Ground state of a quantum tree with three Dirichlet ends

The wires are EG, GJ, CO of length 1; AB, BE, CF, EH of length 2; AD, BC, GI, JK, AO, JO of length 4. On each, the Hamiltonian is −d²/dx². At an end marked O, ψ = 0. At the vertices A to K, ψ is continuous and its outgoing slopes add up to zero. Bound the lowest level λ₁.

Bounds are rounded outwards (lower ones down, upper ones up), and the tabulated energies are rounded up. Gaps come from the printed bounds.

The total length is 35, and cutting AD, CF, EH, GI or JK would isolate a part from O, so rearrangement onto an interval with one free end gives λ₁ ≥ π²/4900 ≥ 0.00201.

The torsion function w solves −w″ = 1. Its vertex values, named after the vertices, obey Σ(own − neighbour's)/ℓ = Σℓ/2, summed over a vertex's wires, of lengths ℓ:

4A − 2B − D = 20
−2A + 5B − C − 2E = 16
−B + 7C − 2F = 14
−A + D = 8
−B + 4E − 2G − H = 5
−C + F = 2
−4E + 9G − I − 4J = 12
−E + H = 2
−G + I = 8
−4G + 6J − K = 18
−J + K = 8

So (A, B, C, D, E, F, G, H, I, J, K) = (2036, 2228, 658, 2508, 2733, 776, 2779, 2851, 3251, 2530, 3002)/59.

wire | ℓ | w, with x from the first end | maximum | ∫w | ∫w²
AB | 2 | 2036/59 + 155x/59 − x²/2 | 37.76 at B | 72.94 | 2661.8
AD | 4 | 2036/59 + 4x − x²/2 | 42.51 at D | 159.37 | 6372.2
BC | 4 | 2228/59 − 549x/118 − x²/2 | 37.76 at B | 103.16 | 2898.2
BE | 2 | 2228/59 + 623x/118 − x²/2 | 46.32 at E | 84.75 | 3603.7
CF | 2 | 658/59 + 2x − x²/2 | 13.15 at F | 24.97 | 312.5
EG | 1 | 2733/59 + 151x/118 − x²/2 | 47.10 at G | 46.80 | 2189.8
EH | 2 | 2733/59 + 2x − x²/2 | 48.32 at H | 95.31 | 4542.8
GI | 4 | 2779/59 + 4x − x²/2 | 55.10 at I | 209.74 | 11020.5
GJ | 1 | 2779/59 − 439x/118 − x²/2 | 47.10 at G | 45.07 | 2033.2
JK | 4 | 2530/59 + 4x − x²/2 | 50.88 at K | 192.86 | 9321.4
AO | 4 | 2036/59 − 391x/59 − x²/2 | 34.51 at A | 74.35 | 1780.4
CO | 1 | 658/59 − 1257x/118 − x²/2 | 11.15 at C | 5.66 | 42.4
JO | 4 | 2530/59 − 1029x/118 − x²/2 | 42.88 at J | 91.10 | 2689.0

For a positive function, the least value of −w″/w is a lower bound (Barta), so λ₁ ≥ 1/max w ≥ 0.01814. As a trial state, w gives λ₁ ≤ ∫w/∫w² ≈ 1206.1/49468, at most 0.02439.

A bound on λ₂ comes from the trace of the Green function. Between vertices it is the inverse R of the conductance matrix, and 118R has the lower triangle

A: 264
B: 160 240
C: 32 48 104
D: 264 160 32 736
E: 120 180 36 120 312
F: 32 48 104 32 36 340
G: 100 150 30 100 260 30 315
H: 120 180 36 120 312 36 260 548
I: 100 150 30 100 260 30 315 260 787
J: 80 120 24 80 208 24 252 208 252 296
K: 80 120 24 80 208 24 252 208 252 296 768

Setting ψ = 0 at all vertices lowers no level, and reduces Σ1/λₙ by T = Σℓ(Rᵤᵤ + Rᵤᵥ + Rᵥᵥ)/3 = (1328 + 5056 + 1568 + 1464 + 1096 + 887 + 2344 + 5668 + 863 + 5440 + 1056 + 104 + 1184)/354 = 14029/177. It leaves the lowest levels π²/16 and π²/16. So 1/λ₁ ≤ T + 16/π², or λ₁ ≥ 0.01236, and 1/λ₂ ≤ T + 32/π² − 1/0.02439, or λ₂ ≥ 0.024. That fails to clear 0.02439.

Grounding one more vertex (ψ = 0 there) gives a lowest level of at most λ₂. The new torsion function peaks at 1387/33 for A, 32 for B, 1349/26 for C, 2269/46 for D, 321/13 for E, 917/17 for F, 248/9 for G, 32.54 for H, 35.51 for I, 1144/37 for J and 1229/32 for K. With E grounded it has A = 217/13, B = 287/26, C = 151/26, D = 321/13, F = 203/26, G = 17/2, H = 2, I = 33/2, J = 12, K = 20 and peaks at D, so Barta gives λ₂ ≥ 0.0404.

The energy of w is 1206.1/49468 ≈ 0.02438, and its variance is 35/49468 − 0.02438² ≈ 0.000113. Temple's bound is 0.02438 − 0.000113/(0.0404 − 0.02438), so λ₁ ≥ 0.01732, no better than Barta's 0.01814. Each further step solves −v″ = w and replaces w by v. The table gives its energy and variance, and Temple's bound both with λ₂ ≥ 0.0404 and with λ₂ ≥ 0.0609, which an exact count of levels proves.

step | upper | variance | lower, with 0.0404 | with 0.0609 | smaller gap/upper | time so far
1 | 0.024382 | 0.000113 | 0.01732 | 0.02128 | 13% | <1 ms
2 | 0.023853 | 2.24×10⁻⁶ | 0.023717 | 0.023792 | 0.26% | 2 ms
3 | 0.0238130 | 2.51×10⁻⁷ | 0.0237978 | 0.0238062 | 0.029% | 4 ms
4 | 0.02380745 | 3.7×10⁻⁸ | 0.02380522 | 0.02380645 | 0.0042% | 6 ms